Low levels of a Coulomb-plus-logarithmic potential for strangeonium, bounded by tangent power laws

In the continuum in three dimensions, H = −2∇² + V(r), in GeV and GeV⁻¹, for two quarks of mass 0.5, with V(r) = −0.1/r + 0.6 ln r. A level (n,ℓ) has n radial nodes and angular momentum ℓ. Bound (0,0), (0,1), (1,0), (0,2), (1,2), (0,4), (2,1), (1,3) and (3,0), with errors relative to each level's kinetic energy.

Bounds are rounded outwards (lower ones down, upper ones up). Errors and gaps come from the printed numbers.

Here V′ = 0.1/r² + 0.6/r is positive, and V″ = −0.2(1 + 3r)/r³. If V is a convex function of h(r), each tangent c + a h lies below V and bounds every level from below, by min–max. Concavity gives upper bounds. Any contact radius t is valid. The tables round the best t, and give the tangent's a and c, the level in the potential a h, and the bound that results. Errors are measured from the middle of the node count's intervals, in the last table.

For h = −1/r, rV″ + 2V′ = 0.6/r is positive, so V is convex in h. Then a = 0.1 + 0.6t and c = 0.6(1 + ln(t)). The Coulomb levels give E ≥ c − 0.125a²/N², with N = n + ℓ + 1. This is best where t³V′ = 0.1t + 0.6t² equals 4N².
level | N | t | a | c | level of a h | lower | error
(0,0) | 1 | 2.5 | 1.600 | 1.1498 | −0.3200 | 0.829 | 38%
(0,1) | 2 | 5.1 | 3.160 | 1.5775 | −0.3121 | 1.265 | 20%
(1,0) | 2 | 5.1 | 3.160 | 1.5775 | −0.3121 | 1.265 | 60%
(0,2) | 3 | 7.7 | 4.720 | 1.8247 | −0.3094 | 1.515 | 14%
(1,2) | 4 | 10.2 | 6.220 | 1.9934 | −0.3023 | 1.691 | 31%
(0,4) | 5 | 12.8 | 7.780 | 2.1297 | −0.3026 | 1.827 | 8.1%
(2,1) | 4 | 10.2 | 6.220 | 1.9934 | −0.3023 | 1.691 | 51%
(1,3) | 5 | 12.8 | 7.780 | 2.1297 | −0.3026 | 1.827 | 24%
(3,0) | 4 | 10.2 | 6.220 | 1.9934 | −0.3023 | 1.691 | 71%

For h = r², rV″ − V′ = −0.3/r² − 1.2/r is negative, so V is concave in h. Then a = 0.05(1 + 6t)/t³ and c = 0.15(−1/t − 2 + 4 ln(t)). The oscillator gives E ≤ c + M√(2a), with M = 4n + 2ℓ + 3. This is best where t³V′ = 0.1t + 0.6t² equals M².
level | M | t | a | c | level of a h | upper | error
(0,0) | 3 | 3.8 | 0.02169 | 0.4615 | 0.6248 | 1.087 | 43%
(0,1) | 5 | 6.4 | 0.007515 | 0.7903 | 0.6130 | 1.404 | 25%
(1,0) | 7 | 9 | 0.003772 | 1.0017 | 0.6080 | 1.610 | 52%
(0,2) | 7 | 9 | 0.003772 | 1.0017 | 0.6080 | 1.610 | 18%
(1,2) | 11 | 14.1 | 0.001527 | 1.2771 | 0.6079 | 1.885 | 33%
(0,4) | 11 | 14.1 | 0.001527 | 1.2771 | 0.6079 | 1.885 | 11%
(2,1) | 13 | 16.7 | 0.0010864 | 1.3803 | 0.6060 | 1.987 | 46%
(1,3) | 13 | 16.7 | 0.0010864 | 1.3803 | 0.6060 | 1.987 | 28%
(3,0) | 15 | 19.3 | 0.0008123 | 1.4683 | 0.6046 | 2.073 | 54%

For h = ln r, rV″ + V′ = −0.1/r² is negative, so V is concave in h. Then a = 0.1/t + 0.6 and c = −0.1(1 + ln(t))/t. By scaling, E ≤ c + a[ε − ½ ln(0.5a)], where ε is a node-count bound for −∇² + ln r.
level | ε | t | a | c | level of a h | upper | error
(0,0) | 1.0444 | 3.1 | 0.632258 | −0.06875 | 1.02439 | 0.9557 | 2.0%
(0,1) | 1.6412 | 5.6 | 0.617857 | −0.04862 | 1.37691 | 1.3283 | 0.54%
(1,0) | 1.8475 | 6.9 | 0.614493 | −0.04249 | 1.49786 | 1.4554 | 1.7%
(0,2) | 2.0134 | 8.2 | 0.6121951 | −0.037855 | 1.594968 | 1.55712 | 0.26%
(1,2) | 2.3875 | 12 | 0.608333 | −0.02904 | 1.81441 | 1.7854 | 0.43%
(0,4) | 2.4972 | 13.4 | 0.6074627 | −0.026830 | 1.878886 | 1.85206 | 0.11%
(2,1) | 2.491 | 13.3 | 0.6075188 | −0.02698 | 1.87526 | 1.8483 | 0.71%
(1,3) | 2.5798 | 14.5 | 0.6068966 | −0.025339 | 1.927547 | 1.90221 | 0.27%
(3,0) | 2.5958 | 14.8 | 0.606757 | −0.02496 | 1.93688 | 1.9120 | 1.1%

A validated node count gives the true levels. They are shown with the gap between the best bounds above, the uncertified kinetic energy and mean radius, and the local power 1 + rV″/V′ there:
level | E between | envelope gap | ⟨T⟩ | ⟨r⟩ | power
(0,0) | 0.94934 and 0.94935 | 40% | 0.320 | 3.49 | −0.05
(0,1) | 1.32661 and 1.32662 | 20% | 0.310 | 6.07 | −0.03
(1,0) | 1.45019 and 1.45020 | 61% | 0.310 | 8.00 | −0.02
(0,2) | 1.556318 and 1.556319 | 14% | 0.306 | 8.65 | −0.02
(1,2) | 1.78408 and 1.78409 | 31% | 0.305 | 13.2 | −0.01
(0,4) | 1.851734 and 1.851735 | 8.2% | 0.304 | 13.8 | −0.01
(2,1) | 1.84614 and 1.84615 | 52% | 0.305 | 15.1 | −0.01
(1,3) | 1.901400 and 1.901401 | 25% | 0.304 | 15.8 | −0.01
(3,0) | 1.90853 and 1.90854 | 72% | 0.305 | 17.1 | −0.01

Of the eight steps between these levels in order of energy, the envelopes prove (0,0) < (0,1), (1,0) < (0,2) and (0,2) < (1,2). Convexity in −1/r itself (Baumgartner–Grosse–Martin) puts (1,0) above (0,1), (2,1) above (1,2), (1,3) above (0,4) and (3,0) above (2,1), in fact by 0.12, 0.062, 0.050 and 0.062. Concavity in r² puts (1,0) below (0,2), (1,2) below (0,4) and (2,1) below (1,3), in fact by 0.11, 0.068 and 0.055.